Temple's inequality for the spin-1 XXZ model on a pentagon

The bonds ⟨ij⟩ are 1–2, 1–5, 2–3, 3–4, 4–5. H = Σ J [Δ SᵢᶻSⱼᶻ − SᵢˣSⱼˣ − SᵢʸSⱼʸ], in the sector whose total Sᶻ is N below its maximum. Enclose the lowest eigenvalue E₀ for
  (a) N = 5; J = 2; Δ = 1
  (b) N = 5; J = 2; Δ = −1/2
  (c) N = 5; J = 2; Δ = 0

Bounds on energies and overlaps are rounded outwards (lower ones down, upper ones up). Percentages come from the rounded numbers as printed.

(a) Label each site by its number m of steps down from Sᶻ = 1, and write each coefficient as ψ times the root of the product of the binomial coefficients C(2, m). No off-diagonal element is positive, so by Perron–Frobenius some ground state is nonnegative and has every symmetry. Up to the site permutations (1 2 3 4 5) and (1 2)(3 5), and flipping all spins, the amplitudes (with their weights) are ψ₁ on 22100 (20), ψ₂ on 22010 (20), ψ₃ on 21110 (80), ψ₄ on 21101 (80), ψ₅ on 21020 (20), ψ₆ on 11111 (32). The weight w counts the configurations that share an amplitude, times that product. H is symmetric for the squared norm Σ wψ², and ⟨H⟩ = Σ wψ(Hψ)/Σ wψ². On the amplitudes, H acts as
  (Hψ)₁ = 2ψ₁ − 4ψ₂ − 4ψ₄
  (Hψ)₂ = −4ψ₁ − 2ψ₂ − 8ψ₃
  (Hψ)₃ = −2ψ₂ − 2ψ₃ − 4ψ₄ − 2ψ₅ − 4ψ₆
  (Hψ)₄ = −ψ₁ − 4ψ₃ − 4ψ₄ − ψ₅
  (Hψ)₅ = −8ψ₃ − 4ψ₄ − 10ψ₅
  (Hψ)₆ = −10ψ₃

Delete row and column 3. What is left maps (1, 1, 1, 5, 1) to (−6, −6, −10, −54, 0), so none of its levels is below the smallest entry-by-entry ratio of the second vector to the first (Barta). By interlacing, the second level of these equations is at least β = −54/5. Then ⟨(H − E₀)(H − β)⟩ ≥ 0 gives E₀ ≥ ⟨H⟩ − σ²/(β − ⟨H⟩), for a state of variance σ² with ⟨H⟩ < β (Temple), while E₀ ≤ ⟨H⟩.

ψ = (1, 1, 2, 1, 4, 1) has Hψ = (−6, −22, −22, −17, −60, −20), and
  ⟨ψ|ψ⟩ = 20 + 20 + 320 + 80 + 320 + 32 = 792
  ⟨ψ|Hψ⟩ = −120 − 440 − 3520 − 1360 − 4800 − 640 = −10880
  ⟨Hψ|Hψ⟩ = 720 + 9680 + 38720 + 23120 + 72000 + 12800 = 157040
So ⟨H⟩ = −10880/792 = −1360/99 ≤ −13.7373 and σ² = 157040/792 − (10880/792)² ≈ 9.5674. In terms of the three sums, Temple's bound is (β⟨ψ|Hψ⟩ − ⟨Hψ|Hψ⟩)/(β⟨ψ|ψ⟩ − ⟨ψ|Hψ⟩), so E₀ ≥ [−(54/5)·(−10880) − 157040]/[−(54/5)·792 + 10880] ≥ −16.9945.

ψ = (2, 5, 6, 4, 15, 4) has Hψ = (−32, −66, −84, −57, −214, −60), and
  ⟨ψ|ψ⟩ = 80 + 500 + 2880 + 1280 + 4500 + 512 = 9752
  ⟨ψ|Hψ⟩ = −1280 − 6600 − 40320 − 18240 − 64200 − 7680 = −138320
  ⟨Hψ|Hψ⟩ = 20480 + 87120 + 564480 + 259920 + 915920 + 115200 = 1963120
So ⟨H⟩ = −138320/9752 ≤ −14.1837 and σ² = 1963120/9752 − (138320/9752)² ≈ 0.1254. Then E₀ ≥ [−(54/5)·(−138320) − 1963120]/[−(54/5)·9752 + 138320] ≥ −14.2209. This state's squared overlap with the ground state is at least (β − ⟨H⟩)/(β − E₀) (Eckart), and so by the lower bound at least 0.989.

Hence −14.2209 ≤ E₀ ≤ −14.1837, a gap of 0.45% of the trial energy's depth below the best unsymmetrized configuration (at −6). Numerically (uncertified) E₀ ≈ −14.1918, so the lower bound has 78% of the slack.

(b) Now
  (Hψ)₁ = −ψ₁ − 4ψ₂ − 4ψ₄
  (Hψ)₂ = −4ψ₁ + ψ₂ − 8ψ₃
  (Hψ)₃ = −2ψ₂ + ψ₃ − 4ψ₄ − 2ψ₅ − 4ψ₆
  (Hψ)₄ = −ψ₁ − 4ψ₃ − 4ψ₄ − ψ₅
  (Hψ)₅ = −8ψ₃ − 4ψ₄ − ψ₅
  (Hψ)₆ = −10ψ₃

Delete row and column 3. What is left maps (3, 2, 2, 2, 1) to (−19, −10, −13, −10, 0), so β = −13/2.

ψ = (3, 3, 3, 3, 4, 3) has Hψ = (−27, −33, −35, −31, −40, −30), and
  ⟨ψ|ψ⟩ = 180 + 180 + 720 + 720 + 320 + 288 = 2408
  ⟨ψ|Hψ⟩ = −1620 − 1980 − 8400 − 7440 − 3200 − 2880 = −25520
  ⟨Hψ|Hψ⟩ = 14580 + 21780 + 98000 + 76880 + 32000 + 28800 = 272040
So ⟨H⟩ = −25520/2408 = −3190/301 ≤ −10.5980 and σ² = 272040/2408 − (25520/2408)² ≈ 0.6557. Then E₀ ≥ [−(13/2)·(−25520) − 272040]/[−(13/2)·2408 + 25520] ≥ −10.7581.

ψ = (10, 12, 13, 12, 16, 12) has Hψ = (−106, −132, −139, −126, −168, −130), and
  ⟨ψ|ψ⟩ = 2000 + 2880 + 13520 + 11520 + 5120 + 4608 = 39648
  ⟨ψ|Hψ⟩ = −21200 − 31680 − 144560 − 120960 − 53760 − 49920 = −422080
  ⟨Hψ|Hψ⟩ = 224720 + 348480 + 1545680 + 1270080 + 564480 + 540800 = 4494240
So ⟨H⟩ = −422080/39648 ≤ −10.6456 and σ² = 4494240/39648 − (422080/39648)² ≈ 0.0230. Then E₀ ≥ [−(13/2)·(−422080) − 4494240]/[−(13/2)·39648 + 422080] ≥ −10.6513. This state's squared overlap with the ground state is at least 0.998.

Hence −10.6513 ≤ E₀ ≤ −10.6456, a gap of 0.059% of the trial energy's depth below the best unsymmetrized configuration (at −1). Numerically E₀ ≈ −10.64846, so the upper bound has 50% of the slack.

(c) Now
  (Hψ)₁ = −4ψ₂ − 4ψ₄
  (Hψ)₂ = −4ψ₁ − 8ψ₃
  (Hψ)₃ = −2ψ₂ − 4ψ₄ − 2ψ₅ − 4ψ₆
  (Hψ)₄ = −ψ₁ − 4ψ₃ − 4ψ₄ − ψ₅
  (Hψ)₅ = −8ψ₃ − 4ψ₄ − 4ψ₅
  (Hψ)₆ = −10ψ₃

Delete row and column 3. What is left maps (3, 2, 3, 5, 1) to (−20, −12, −20, −32, 0), so β = −20/3.

ψ = (1, 2, 2, 2, 3, 2) has Hψ = (−16, −20, −26, −20, −36, −20), and
  ⟨ψ|ψ⟩ = 20 + 80 + 320 + 320 + 180 + 128 = 1048
  ⟨ψ|Hψ⟩ = −320 − 800 − 4160 − 3200 − 2160 − 1280 = −11920
  ⟨Hψ|Hψ⟩ = 5120 + 8000 + 54080 + 32000 + 25920 + 12800 = 137920
So ⟨H⟩ = −11920/1048 = −1490/131 ≤ −11.3740 and σ² = 137920/1048 − (11920/1048)² ≈ 2.2341. Then E₀ ≥ [−(20/3)·(−11920) − 137920]/[−(20/3)·1048 + 11920] = −2192/185 ≥ −11.8487.

ψ = (6, 9, 10, 8, 15, 9) has Hψ = (−68, −104, −116, −93, −172, −100), and
  ⟨ψ|ψ⟩ = 720 + 1620 + 8000 + 5120 + 4500 + 2592 = 22552
  ⟨ψ|Hψ⟩ = −8160 − 18720 − 92800 − 59520 − 51600 − 28800 = −259600
  ⟨Hψ|Hψ⟩ = 92480 + 216320 + 1076480 + 691920 + 591680 + 320000 = 2988880
So ⟨H⟩ = −259600/22552 ≤ −11.5111 and σ² = 2988880/22552 − (259600/22552)² ≈ 0.0257. Then E₀ ≥ [−(20/3)·(−259600) − 2988880]/[−(20/3)·22552 + 259600] ≥ −11.5165. This state's squared overlap with the ground state is at least 0.998.

Hence −11.5165 ≤ E₀ ≤ −11.5111, a gap of 0.047% of the trial energy's depth below the best unsymmetrized configuration (at 0). Numerically E₀ ≈ −11.51321, so the lower bound has 61% of the slack.